Replacing the long-range repulsion in the undecapentaenyl radical by a short-range lower bound

The molecule is C₁₁H₁₃, with the SMILES [CH2]C=CC=CC=CC=CC=C. Its 11 carbons, numbered in that order, have one π orbital each, and the 10 bonds are 1–2–…–11. The Hamiltonian is H = −t Σ hᵢⱼ + U Σ nᵢ↑nᵢ↓ + Σ Vᵢⱼ(nᵢ − 1)(nⱼ − 1), where hᵢⱼ = Σσ (c†ᵢσ cⱼσ + h.c.) hops along a bond. Here t = 2.4 eV and U = 11.13 eV. The geometry is idealized as flat, with bonds of 1.4 Å and 120° angles; 1–2–3–4, 2–3–4–5, 3–4–5–6, 4–5–6–7, 5–6–7–8, 6–7–8–9, 7–8–9–10 and 8–9–10–11 are trans. The last sum has each pair of atoms once. At r Å apart, Vᵢⱼ is the Mataga–Nishimoto form U/(1 + Ur/14.4) rounded to 0.01 eV, which at the shortest distances gives 5.35 eV at 1.40 Å, 3.87 eV at 2.425 Å and 2.88 eV at 3.70 Å.

E₀ is the lowest energy of this finite Pariser–Parr–Pople model with 11 π electrons. How much of the repulsion can a short-range model keep, while staying below it as an operator?

Bounds are rounded outwards (lower ones down, upper ones up), and the uniform repulsion W is rounded down. Errors come from the printed numbers.

Up to one-body terms the repulsion is ½Σᵢⱼ Vᵢⱼnᵢnⱼ, with Vᵢᵢ = U. Its rows for inequivalent atoms are:
atom 1: 11.13, 5.35, 3.87, 2.88, 2.34, 1.95, 1.68, 1.47, 1.31, 1.18, 1.07
atom 2: 5.35, 11.13, 5.35, 3.87, 2.88, 2.34, 1.95, 1.68, 1.47, 1.31, 1.18
atom 3: 3.87, 5.35, 11.13, 5.35, 3.87, 2.88, 2.34, 1.95, 1.68, 1.47, 1.31
atom 4: 2.88, 3.87, 5.35, 11.13, 5.35, 3.87, 2.88, 2.34, 1.95, 1.68, 1.47
atom 5: 2.34, 2.88, 3.87, 5.35, 11.13, 5.35, 3.87, 2.88, 2.34, 1.95, 1.68
atom 6: 1.95, 2.34, 2.88, 3.87, 5.35, 11.13, 5.35, 3.87, 2.88, 2.34, 1.95

Put xᵢ = nᵢ − 1, so that Σxᵢ = 0; all eigenvalues below are on such neutral vectors. If V − W is positive semidefinite on them, dropping ½x·(V − W)x can only lower the energy. This is Onsager's argument, and it leaves the repulsion W and a one-body potential. The simpler model's ground state, tried in the full H, also gives an upper bound. A uniform on-site W can be as large as V's least eigenvalue, 4.979 eV, whose charge pattern is (0.03, −0.11, 0.23, −0.35, 0.44, −0.48, 0.44, −0.35, 0.23, −0.11, 0.03). With W = 4.97 eV, the dropped term's mean in H's numerical ground state is spread over V's eigenvectors as follows.

eigenvalue v | ⟨x²⟩ along it | ½(v − 4.97)⟨x²⟩
4.979 | 0.5261 | 0.002
4.988 | 0.5012 | 0.005
5.089 | 0.4650 | 0.028
5.320 | 0.4233 | 0.074
5.763 | 0.3968 | 0.157
6.460 | 0.3104 | 0.231
7.673 | 0.2043 | 0.276
9.466 | 0.1324 | 0.298
13.127 | 0.0733 | 0.299
19.146 | 0.0263 | 0.186

A small semidefinite program then chooses, for each of three ranges, a W that is positive semidefinite on neutral vectors and makes that mean nearly least, and V − W ⪰ 0 is checked exactly after rounding. The table has one entry of each symmetry class where some W isn't 0.

atom or pair | V | W on-site | W up to one bond | W up to two bonds
1 | 11.13 | 6.90 | 8.27 | 9.15
2 | 11.13 | 4.08 | 6.93 | 8.48
3 | 11.13 | 5.32 | 5.12 | 7.43
4 | 11.13 | 4.82 | 6.25 | 6.45
5 | 11.13 | 5.00 | 6.33 | 7.22
6 | 11.13 | 4.97 | 5.18 | 7.62
1–2 | 5.35 | 0 | 2.03 | 3.12
2–3 | 5.35 | 0 | 0.49 | 2.26
3–4 | 5.35 | 0 | 0.42 | 1.25
4–5 | 5.35 | 0 | 1.11 | 1.25
5–6 | 5.35 | 0 | 0.51 | 1.86
1–3 | 3.87 | 0 | 0 | 1.29
2–4 | 3.87 | 0 | 0 | 0.44
3–5 | 3.87 | 0 | 0 | 0.36
4–6 | 3.87 | 0 | 0 | 0.42
5–7 | 3.87 | 0 | 0 | 0.73

Each interacting model's energy is certified by Barta's inequality in Lieb's cone of spin-reflection-positive states, in about 1.0 s. The best determinant found gives −16.551 eV, which is 2.159 eV above the last row's upper bound. Errors are measured from that bound, as shares of this correlation energy.

W | largest eigenvalue of V − W | dropped term's mean in H's state | Σ⟨nᵢ↑nᵢ↓⟩ in the simpler model | E₀ ≥ | E₀ ≤ | lower bound's error
none (Hartree) | 19.15 | 9.158 | 2.71 | −31.660 | −14.675 | 600%
uniform on-site | 14.18 | 1.556 | 1.77 | −20.506 | −18.381 | 83%
on-site | 14.01 | 1.329 | 1.73 | −20.250 | −18.421 | 71%
up to one bond | 11.13 | 0.797 | 1.65 | −19.589 | −18.604 | 41%
up to two bonds | 7.15 | 0.275 | 1.57 | −19.000 | −18.693 | 13%
all of V | 0.00 | 0.000 | 1.53 | −18.711 | −18.710 | –

Cutting V off in the fluctuations x, while keeping the one-body potential, isn't safe. Taking U alone or U and the bonds' Vᵢⱼ as W leaves least eigenvalues of −6.15 and −7.42 eV in V − W, and gives energies of about −12.716 and −18.708 eV, both above E₀.